The order of the levels of a spiked oscillator

In the continuum in three dimensions, H = −∇² + V(r) (ħ = 1, mass ½), with V(r) = r² + 0.1/r^(3/2). A level's label starts with its number of radial nodes plus one. In what order do the lowest levels come, and how short a proof does each step have?

Bounds are rounded outwards (lower ones down, upper ones up), and each staircase's heights away from the curve that it bounds, sometimes with an extra margin. Gaps between levels come from the printed numbers.

At a fixed energy ε, the reduced radial function obeys w″ = Qw, with Q = ℓ(ℓ + 1)/r² + (V − ε). By Sturm's theorem its zeros count the sector's levels below ε, and raising Q can only remove zeros. So a staircase above Q can prove that one level is below ε, and a staircase below Q that the next is above. The table lists consecutive levels from a validated integration, with the running number of states, not counting spin. It then gives the uncertified kinetic energy, the gap to the next level, between the middles of their intervals and relative to the lower one's kinetic energy, a separating ε, and the fewest steps found for the two staircases, with at most 60 each and round radii.

level | E between | states | ⟨T⟩ | gap | ε | steps
1s | 3.135 and 3.136 | 1 | 1.45 | 133% | 4.1 | 7 + 3
1p | 5.068 and 5.069 | 4 | 2.47 | 80% | 6.1 | 8 + 3
1d | 7.0482 and 7.0483 | 9 | 3.48 | 2.0% | – | none found
2s | 7.1189 and 7.1190 | 10 | 3.46 | 55% | 8.1 | 9 + 3
1f | 9.0379 and 9.0380 | 17 | 4.49 | 0.57% | – | none found
2p | 9.0636 and 9.0637 | 20 | 4.48 | 44% | 10 | 13 + 3
1g | 11.0316 and 11.0317 | 29 | 5.49 | 0.26% | – | none found
2d | 11.0457 and 11.0458 | 34 | 5.48 | 1.2% | – | none found
3s | 11.1096 and 11.1097 | 35 | 5.46 | – | – | –

Three of these pairs of staircases are written out below. On a step of height ±k², let a be k times its length. Then y = w′/w becomes k(y + k tanh a)/(k + y tanh a) for +k², and k(y − k tan a)/(k + y tan a) for −k². w starts at zero, and the last step adds a zero if it's entered with y < −k. A wall is an infinitely high step, which starts w at zero or ends the count. Each row gives the radius where a step ends, its height (proved in interval arithmetic), a, the new y and the zeros so far. The proof itself uses unrounded a and y.

For 1p < 6.1, Q = 2/r² + 0.1/r^(3/2) − 6.1 + r², and a staircase above Q must give at least one zero:
r | height | a | y | zeros
0.33 | wall | – | ∞ | 0
0.61 | 12.91 | 1.006 | 4.702 | 0
0.88 | −0.14 | 0.1010 | 2.051 | 0
1.65 | −2.59 | 1.239 | −0.5579 | 0
2 | −1.56 | 0.4371 | −1.443 | 0
2.4 | 0.04 | 0.08000 | −3.363 | 0
3.4 | 5.65 | 2.377 | 2.628 | 1
∞ | wall | – | – | 1

For 1d > 6.1, Q = 6/r² + 0.1/r^(3/2) − 6.1 + r², and a staircase below Q must give no zeros:
r | height | a | y | zeros
0.88 | 2.54 | 1.402 | 1.799 | 0
2.45 | −1.16 | 1.691 | −0.8352 | 0
∞ | 0.92 | – | k ≈ 0.9592 | 0

For 2s < 8.1, Q = 0.1/r^(3/2) − 8.1 + r², and a staircase above Q must give at least two zeros:
r | height | a | y | zeros
0.034 | wall | – | ∞ | 0
0.195 | 7.86 | 0.4514 | 6.627 | 0
1.05 | −6.9 | 2.246 | −4.606 | 0
1.9 | −4.45 | 1.793 | 0.4435 | 1
2.2 | −3.22 | 0.5383 | −0.5473 | 1
2.5 | −1.82 | 0.4047 | −1.362 | 1
2.9 | 0.34 | 0.2332 | −2.642 | 1
3.7 | 5.61 | 1.895 | 5.723 | 2
∞ | wall | – | – | 2

For 1f > 8.1, Q = 12/r² + 0.1/r^(3/2) − 8.1 + r², and a staircase below Q must give no zeros:
r | height | a | y | zeros
1.15 | 2.37 | 1.770 | 1.631 | 0
2.75 | −1.14 | 1.708 | −0.9309 | 0
∞ | 1.07 | – | k ≈ 1.034 | 0

For 2p < 10, Q = 2/r² + 0.1/r^(3/2) − 10 + r², and a staircase above Q must give at least two zeros:
r | height | a | y | zeros
0.21 | wall | – | ∞ | 0
0.39 | 36.44 | 1.087 | 7.587 | 0
0.55 | 3.72 | 0.3086 | 3.750 | 0
0.72 | −2.84 | 0.2865 | 1.965 | 0
0.93 | −5.45 | 0.4902 | 0.4964 | 0
1.55 | −6.71 | 1.606 | −16.67 | 0
2.25 | −4.51 | 1.487 | 0.4546 | 1
2.5 | −3.4 | 0.4610 | −0.4108 | 1
2.75 | −2.15 | 0.3666 | −1.091 | 1
3 | −0.75 | 0.2165 | −1.773 | 1
3.4 | 1.75 | 0.5292 | −3.231 | 1
4.3 | 8.61 | 2.641 | 3.628 | 2
∞ | wall | – | – | 2

For 1g > 10, Q = 20/r² + 0.1/r^(3/2) − 10 + r², and a staircase below Q must give no zeros:
r | height | a | y | zeros
1.35 | 2.85 | 2.279 | 1.724 | 0
2.95 | −1.03 | 1.624 | −0.6723 | 0
∞ | 1.02 | – | k ≈ 1.010 | 0